Free energy of the lattice gas with at most three particles to a bond on the square lattice with second neighbours

The infinite square lattice with second neighbours has a site at each integer (x,y). Sites that differ by (1,0) or (0,1) share a bond of type 1, and those that differ by (1,−1) or (1,1) share a bond of type 2. Each site holds n = 0 to 3 particles, and cᵢⱼ is 1 if nᵢ + nⱼ > 3 and otherwise 0. The Boltzmann weight has a factor (1 − cᵢⱼ) for each bond of type 1, (1/8)^cᵢⱼ for each bond of type 2 and (1/2)^nᵢ for each site. Bound κ = lim Z^(1/N), where Z sums these weights on a rectangle of N sites with free boundaries. The free energy per site is −kT ln κ.

Bounds are rounded outwards (lower ones down, upper ones up). Gaps and percentages come from the printed numbers.

Let λₙ and μₙ be the growth factors of Z per row on an open strip and on a cylinder, with rows of n sites. Building Z column by column instead uses a matrix S that is symmetric, because the weights are mirror symmetric. Rayleigh's principle for S, with half of a strip as trial vector, gives κ^(n−m) ≥ λₙ/λₘ for odd m < n, and tr Sⁿ gives κⁿ ≤ μₙ for even n (Calkin–Wilf).

Each growth factor is the top eigenvalue of a transfer matrix T. Rows equivalent under spatial symmetry form one class. Entry (i, j) sums the weights of all rows of class j that can follow one of class i. Rows that are forbidden, or that nothing can follow, are left out.

Strip of 1, on 0, 1, 2, 3: 8T = [8 4 2 1; 8 4 2 0; 8 4 0 0; 8 0 0 0] maps (51, 49, 43, 29) to (719, 690, 604, 408), so 604/43 ≤ 8λ₁ ≤ 719/51. Numerically, λ₁ ≈ 1.7609.
Strip of 2, on 00, 01, 02, 03, 11, 12: 64T = [64 64 32 16 16 16; 64 64 32 1 16 16; 64 64 2 1 16 1; 64 4 2 1 0 0; 64 64 32 0 16 16; 64 64 2 0 16 1] maps (37, 36, 29, 14, 36, 29) to (6864, 6654, 5349, 2584, 6640, 5335), so 5335/29 ≤ 64λ₂ ≤ 6864/37. Numerically, λ₂ ≈ 2.8899.
Cylinder of 2, joined both ways round, on 00, 01, 02, 03, 11, 12: 512T = [512 512 256 128 128 128; 512 512 256 1 128 128; 512 512 2 1 128 1; 512 4 2 1 0 0; 512 512 256 0 128 128; 512 512 2 0 128 1] maps (40, 39, 31, 14, 39, 31) to (59136, 57358, 45547, 20712, 57344, 45533), so 45533/31 ≤ 512μ₂ ≤ 20712/14. Numerically, μ₂ ≈ 2.8777.
Cylinder of 3, on 000, 001, 002, 003, 011, 012, 111, 112: 512T = [512 768 384 192 384 384 64 96; 512 768 384 16 384 384 64 96; 512 768 32 16 384 32 64 8; 512 64 32 16 2 2 0 0; 512 768 384 1 384 384 64 96; 512 768 32 1 384 32 64 8; 512 768 384 0 384 384 64 96; 512 768 32 0 384 32 64 8] maps (4, 4, 3, 1, 4, 3, 4, 3) to (9696, 9520, 7144, 2430, 9505, 7129, 9504, 7128), so 9504/4 ≤ 512μ₃ ≤ 2430. Numerically, μ₃ ≈ 4.6669.

Each eigenvalue lies between a Rayleigh quotient and the largest ratio (Tv)ᵢ/vᵢ of a positive vector (Collatz–Wielandt), and what follows uses those enclosures unrounded, or the exact values. The table takes the best m, and gives the least gap so far in ln κ over the estimated entropy, Δ ≈ 0.837 per site. The time at n = 5 includes finding μ₅.
n | m | κ ≥ | κ ≤ | gap/Δ | time
2 | 1 | 1.6411 | 1.6964 | 4.0% | <0.01 s
3 | 1 | 1.6590 | – | 2.7% | <0.01 s
4 | 3 | 1.6722 | 1.6737 | 0.11% | <0.01 s
5 | 3 | 1.67289 | – | 0.058% | 0.02 s
6 | 5 | 1.673265 | 1.673327 | 0.0044% | 0.06 s
7 | 5 | 1.673296 | – | 0.0022% | 0.06 s
8 | 7 | 1.67331334 | 1.67331640 | 0.00022% | 2 s
9 | 7 | 1.6733149 | – | 0.00011% | 2 s

Parity matters here: λ₃/λ₂ = 1.6771 exceeds κ and μ₃^(1/3) = 1.6711 is below κ. In ln κ, the row n = 4 lies 0.080% of Δ below the best lower bound and 0.027% above the best upper one, whereas the naive λ₄^(1/4) = 1.687 lies 0.97% above the upper. The trial vector may also weight the states 0, 1, 2, 3 along each side of the strip: (4, 4, 3, 1) lifts √(λ₃/λ₁) from 1.659053 to 1.673267, and (4, 4, 3, 1) lifts √(λ₅/λ₃) from 1.67289522 to 1.67331562.

Altogether 1.67331562 ≤ κ ≤ 1.67331640, so 0.51480705 ≤ ln κ ≤ 0.51480753.